One electron in H₄³⁺, with neighbouring nuclei 1.65 bohr apart

Nuclei of charges 1, 1, 1 and 1 are fixed with the last three 1.65 bohr from the first, in a plane at 120°. In atomic units and in the continuum, an electron has h = −∇²/2 − Σ Zₖ/rₖ. Bound its lowest level E.

Final and intermediate bounds are rounded outwards (lower ones down, upper ones up), with their coefficients and those of P rounded in the safe direction and distances between nuclei down. Gaps come from the printed bounds.

1. The united atom. With kinetic shares 1/4, 1/4, 1/4, 1/4, h is an average of atoms of charge 4, so E ≥ −4²/2 = −8.

2. One function on each nucleus. With K = (κ² − ∇²)/2, each 1/rₖ is K/κ on e^(−κrₖ) and at most K/(2κ) on its K-orthogonal complement (Coulomb Sturmians). In K's inner product their normalized overlap is S = (1 + κd)e^(−κd) at distance d. So h's nth level is at least −κ²/2 if Σ Zₖ + λₙ ≤ 2κ, where λₙ is the nth largest eigenvalue of SₖₗZₗ.
At κ = 2.57, S is at most 0.0755 (d = 1.65) and 0.0054 (d = 1.65√3), and λ₁ is at most the largest row sum with the weights 1, 0.6, 0.6, 0.6:
nucleus 1: 1 + 1.8·0.0755 ≤ 1.136
nuclei 2, 3 and 4: 1 + (0.0755 + 1.2·0.0054)/0.6 ≤ 1.137
As 4 + 1.137 ≤ 2·2.57, E ≥ −2.57²/2 ≥ −3.303.

3. Sharing between pairs of nuclei. Take a charge 1/3 from each end of 1–2, 1–3, 1–4 and a charge 1/3 from each end of 2–3, 2–4, 3–4, and share the kinetic energy in proportion to charge. That makes h an average of diatomics h′ with charges 2 and 2. Rounding a length down only lowers the lowest level of h′ (Lieb and Simon). Let R be a diatomic's length, and r₁ and r₂ the distances to its ends. Put ξ = (r₁ + r₂)/R, η = (r₂ − r₁)/R, x = η² and ψ = (ξ + c)^σ·e^(−pξ)P(x), with σ = 4R/(2p) − 1. Then h′ψ/ψ + 2p²/R² = (GP/P − f)/(2r₁r₂), where y = 1/(ξ + c),
f = σ[2pc + σ + 1 − 2(p(c² − 1) + cσ)y + (σ − 1)(c² − 1)y²] and GP = (1 − x)(p²P − 2P′ − 4xP″) + 4xP′.
By Barta's inequality, P > 0 and GP ≥ P·max f prove that h′ is at least −2p²/R². P comes from the power series, and a polynomial is nonnegative on [0, 1] if its coefficients' running sums are.
R = 1.65, p = 2.18: σ = 6.6/4.36 − 1 ≈ 0.51376, and c = 0.89 gives f ≤ 2.772 − 0.004y + 0.052y² ≤ 2.785 for 0 < y ≤ 1/1.89. P = 1 + 0.983x + 0.256x² + 0.032x³ has GP − 2.785P = 0.0014 + 0.0075542x − 0.0079548x² + 0.1903424x³ − 0.1520768x⁴, with running sums 0.0014, 0.0089542, 0.0009994, 0.1913418, 0.039265. So h′ ≥ −2·2.18²/1.65² ≥ −3.492.
R = 2.85, p = 3.36: σ = 11.4/6.72 − 1 ≈ 0.69643, and c = 0.9 gives f ≤ 5.394 + 0.017y + 0.041y² ≤ 5.415 for 0 < y ≤ 1/1.9. P = 1 + 2.93x + 1.95x² + 0.58x³ + 0.1x⁴ has GP − 5.415P = 0.0146 + 0.102978x − 0.023058x² + 0.152548x³ + 1.239492x⁴ − 1.12896x⁵, with running sums 0.0146, 0.117578, 0.09452, 0.247068, 1.48656, 0.3576. So h′ ≥ −2·3.36²/2.85² ≥ −2.780.
Hence E ≥ −(1/2)·3.492 − (1/2)·2.780 = −3.136.

4. A trial state. Put (2 + s)e^(−s) at nucleus 1, with s = 1.7r. Its kinetic energy is (7/26)·1.7², and its potential is 1.7·v(s), with v = 1/s − (1/s + 33/26 + 7s/13 + s²/13)e^(−2s).
Charge 1 at the centre: v = 19/26.
Charge 3 at distance 1.65: s = 2.805 and v ≥ 0.34280.
So E ≤ (7/26)·1.7² − 1.7·(19/26 + 3·0.34280) ≤ −2.212.

Result: −3.136 ≤ E ≤ −2.212. Relative to the trial state's total binding, 2.212, the gaps are 262% (united atom), 49.3% (Sturmians) and 41.8% (pairs of nuclei). A Gaussian basis gives −2.274 (uncertified), 0.862 above the lower bound and 0.062 below the upper. The nuclei repel by 3/1.65 + 3/(1.65√3) ≥ 2.867, so the total is at least −0.269, above the −1/2 of separated nuclei.

Second case. Nuclei of charges 1, 1, 1 and 1 are fixed with the last three 2 bohr from the first, in a plane at 120°.

1. The united atom. As in the last case.

2. One function on each nucleus.
At κ = 2.54, S is at most 0.0379 (d = 2) and 0.0015 (d = 2√3), and λ₁ is at most the largest row sum with the weights 1, 0.59, 0.59, 0.59:
nucleus 1: 1 + 1.77·0.0379 ≤ 1.068
nuclei 2, 3 and 4: 1 + (0.0379 + 1.18·0.0015)/0.59 ≤ 1.068
As 4 + 1.068 ≤ 2·2.54, E ≥ −2.54²/2 ≥ −3.226.

3. Sharing between pairs of nuclei. Take a charge 1/3 from each end of 1–2, 1–3, 1–4 and a charge 1/3 from each end of 2–3, 2–4, 3–4, and share the kinetic energy in proportion to charge. That makes h an average of diatomics h′ with charges 2 and 2. Rounding a length down only lowers the lowest level of h′ (Lieb and Simon).
R = 2, p = 2.53: σ = 8/5.06 − 1 ≈ 0.58103, and c = 0.896 gives f ≤ 3.553 − 0.025y + 0.049y² ≤ 3.554 for 0 < y ≤ 1/1.896. P = 1 + 1.42x + 0.51x² + 0.08x³ has GP − 3.554P = 0.0069 + 0.041698x + 0.162641x² + 0.323293x³ − 0.512072x⁴, with running sums 0.0069, 0.048598, 0.211239, 0.534532, 0.02246. So h′ ≥ −2·2.53²/2² ≥ −3.201.
R = 3.46, p = 3.96: σ = 13.84/7.92 − 1 ≈ 0.74747, and c = 0.9 gives f ≤ 6.635 + 0.120y + 0.036y² ≤ 6.709 for 0 < y ≤ 1/1.9. P = 1 + 4.48x + 4.28x² + 1.79x³ + 0.43x⁴ has GP − 6.709P = 0.0126 + 0.035648x + 0.04916x² + 0.043706x³ + 6.748154x⁴ − 6.743088x⁵, with running sums 0.0126, 0.048248, 0.097408, 0.141114, 6.889268, 0.14618. So h′ ≥ −2·3.96²/3.46² ≥ −2.620.
Hence E ≥ −(1/2)·3.201 − (1/2)·2.620 ≥ −2.911.

4. A trial state. Put (2 + s)e^(−s) at nucleus 1, with s = 1.6r. Its kinetic energy is (7/26)·1.6², and its potential is 1.6·v(s), with v = 1/s − (1/s + 33/26 + 7s/13 + s²/13)e^(−2s).
Charge 1 at the centre: v = 19/26.
Charge 3 at distance 2: s = 3.2 and v ≥ 0.30570.
So E ≤ (7/26)·1.6² − 1.6·(19/26 + 3·0.30570) ≤ −1.947.

Result: −2.911 ≤ E ≤ −1.947. Relative to the trial state's total binding, 1.947, the gaps are 311% (united atom), 65.7% (Sturmians) and 49.5% (pairs of nuclei). A Gaussian basis gives −1.999 (uncertified). The nuclei repel by 3/2 + 3/(2√3) ≥ 2.366, so the total is at least −0.545, which doesn't exclude binding below −1/2.

Third case. Nuclei of charges 1, 1, 1 and 1 are fixed with the last three 3 bohr from the first, in a plane at 120°.

1. The united atom. As in the last case.

2. One function on each nucleus.
At κ = 2.51, S is at most 0.0046 (d = 3) and 0.0001 (d = 3√3), and λ₁ is at most the largest row sum with the weights 1, 0.58, 0.58, 0.58:
nucleus 1: 1 + 1.74·0.0046 ≤ 1.009
nuclei 2, 3 and 4: 1 + (0.0046 + 1.16·0.0001)/0.58 ≤ 1.009
As 4 + 1.009 ≤ 2·2.51, E ≥ −2.51²/2 ≥ −3.151.

3. A ball around each nucleus. For any vector field F, −∇² ≥ div F − F². Take F outward, of size Z(1 − x²) with x = r/a, in disjoint balls of radius a, and zero outside. In a ball that leaves the potential −W, with W ≤ Z²(1 − x²)²/2 + 2Zx/a + Σ Zₖ/(dₖ − ax), summed over the other nuclei at distances dₖ. That sum is convex, so it lies below its chord. The resulting quartic is convex for x ≥ 0.6, and below that x² − x⁴/2 ≥ 0.82x². Outside the balls the attraction is harmonic, so it peaks on a surface, where it's below W. Hence E ≥ −max W.
Nucleus 1, a = 1.5: the chord runs from 3/3 = 1 to 3/1.5 = 2, so
W ≤ 1.5 + 2.334x − x² + x⁴/2 ≤ max(1.5 + 0.6·2.334 − 0.36·0.82, 3.334) = 3.334.
Nuclei 2, 3 and 4, a = 1.5: the chord runs from 1/3 + 2/5.196 ≤ 0.7183 to 1/1.5 + 2/3.696 ≤ 1.208, so
W ≤ 1.2183 + 1.824x − x² + x⁴/2 ≤ max(1.2183 + 0.6·1.824 − 0.36·0.82, 2.5423) ≤ 2.543.
So E ≥ −3.334.

4. A trial state. Put e^(−s) at nucleus 1, with s = 1.04r. Its kinetic energy is (1/2)·1.04², and its potential is 1.04·v(s), with v = 1/s − (1/s + 1)e^(−2s).
Charge 1 at the centre: v = 1.
Charge 3 at distance 3: s = 3.12 and v ≥ 0.31793.
So E ≤ (1/2)·1.04² − 1.04·(1 + 3·0.31793) ≤ −1.491.

Result: −3.151 ≤ E ≤ −1.491. Relative to the trial state's total binding, 1.491, the gaps are 437% (united atom), 111% (Sturmians) and 124% (balls). The nuclei repel by 3/3 + 3/(3√3) ≥ 1.577, so the total is at least −1.574, which doesn't exclude binding below −1/2.